Building the Kantorovich potential of five electrons on 9 sites of a simple cubic lattice

A finite lattice model has five electrons, at most one per site. The sites are A (1,0,0), B (2,0,0), C (1,1,0), D (0,0,1), E (1,0,1), F (0,1,1), G (1,1,1), H (1,0,2), J (1,1,2). The Coulomb pair energy 36/r is rounded to w = 36, 25, 21, 18, 16, 15 at squared distances r² = 1, 2, 3, 4, 5, 6. The mean occupations are ρ = A 0.2, B 0.6, C 0.5, D 0.7, E 0.5, F 0.8, G 0.5, H 0.4, J 0.8. A plan is a mixture of configurations (lists of occupied sites) with these means, and V is the least mean repulsion of any plan. No quantum state with these occupations has less.

The pair energies are
   B  C  D  E  F  G  H  J
A 36 36 25 36 21 25 18 16
B    25 16 25 15 21 16 15
C       21 25 25 36 16 18
D          36 36 25 25 21
E             25 36 36 25
F                36 21 25
G                   25 36
H                      36

Given any potential u on the sites, call a configuration's repulsion minus its sum of u its net energy. If c is the lowest of the 126 net energies, averaging gives V ≥ c + Σ u_i ρ_i. Start from the potential of ρ less the one unit of charge nearest the site (its own first), rounded: u = A 96, B 72, C 90, D 100, E 114, F 103, G 121, H 93, J 94. The lowest is ADFGH, with c = 257 − 96 − 100 − 103 − 121 − 93 = −256, so V ≥ −256 + 489.7 = 233.7.

If every lowest configuration has at most k electrons in a set S, but ρ(S) > k, raising u on S by δ gains δ(ρ(S) − k), until a fuller configuration ties. Each step scans many sets for an S with a large gain. It lists the configurations that are lowest, then one that ties with them soonest and its present net energy. A site written twice counts double, and is raised by 2δ.
1. S = BCDJ has ρ = 2.6 but gets 1 from ADFGH. BCDGH has 3 there, at 226 − 72 − 90 − 100 − 121 − 93 = −250, so δ = 6/2 = 3. Now u = (96, 75, 93, 103, 114, 103, 121, 93, 97), c = −259, V ≥ 238.5.
2. S = DFJ has ρ = 2.3 but gets at most 2 from ADFGH, BCDGH, BCEFJ, BDFGH. ADFGJ has 3 there, at 266 − 96 − 103 − 103 − 121 − 97 = −254, so δ = 5. Now u = (96, 75, 93, 108, 114, 108, 121, 93, 102), c = −269, V ≥ 240.
3. S = DEHJ has ρ = 2.4 but gets 2 from ADFGH, ADFGJ, BCDFJ, BCEFJ, BDFGH. ADGHJ has 3 there, at 252 − 96 − 108 − 121 − 93 − 102 = −268, so δ = 1. Now u = (96, 75, 93, 109, 115, 108, 121, 94, 103), c = −271, V ≥ 240.4.
4. S = BCDEGGJ has ρ = 4.1 but gets at most 4 from ADFGH, ADFGJ, ADGHJ, BCDFJ, BCEFJ, BDEFJ, BDFGH, CDEFJ. BDFGJ has 5 there, at 246 − 75 − 109 − 108 − 121 − 103 = −270, so δ = 1. Now u = (96, 76, 94, 110, 116, 108, 123, 94, 104), c = −275, V ≥ 240.5.

The lowest configurations can now be mixed into ρ, and such a plan attains the bound:
probability | configuration | repulsion | sum of u
0.3 | BCEFJ | 25 + 25 + 15 + 15 + 25 + 25 + 18 + 25 + 25 + 25 = 223 | 498
0.2 | ADGHJ | 25 + 25 + 18 + 16 + 25 + 25 + 21 + 25 + 36 + 36 = 252 | 527
0.2 | BDFGH | 16 + 15 + 21 + 16 + 36 + 25 + 25 + 36 + 21 + 25 = 236 | 511
0.2 | CDEFJ | 21 + 25 + 25 + 18 + 36 + 36 + 21 + 25 + 25 + 25 = 257 | 532
0.1 | BDFGJ | 16 + 15 + 21 + 15 + 36 + 25 + 21 + 36 + 25 + 36 = 246 | 521
Hence V = 0.3·223 + 0.2·252 + 0.2·236 + 0.2·257 + 0.1·246 = 240.5, which is 38.15 below the mean field, Σ_{i<j} w_ij ρ_i ρ_j = 278.65. Relative to that 38.15, the gap was 18% initially, 5.2% after step 1, 1.3% after step 2 and 0.26% after step 3.

A state with this density exceeds V by its mean net energy above c. The next configurations are ADFGH (1 above), ABDGJ (2 above), BCDEJ (2 above), BCDGJ (2 above), BDEGJ (2 above) and BCDGH (4 above), which ties with one other. So any state with this density, quantum or classical, whose repulsion is at most 240.6 has at least 90% of its probability on the eight lowest ones.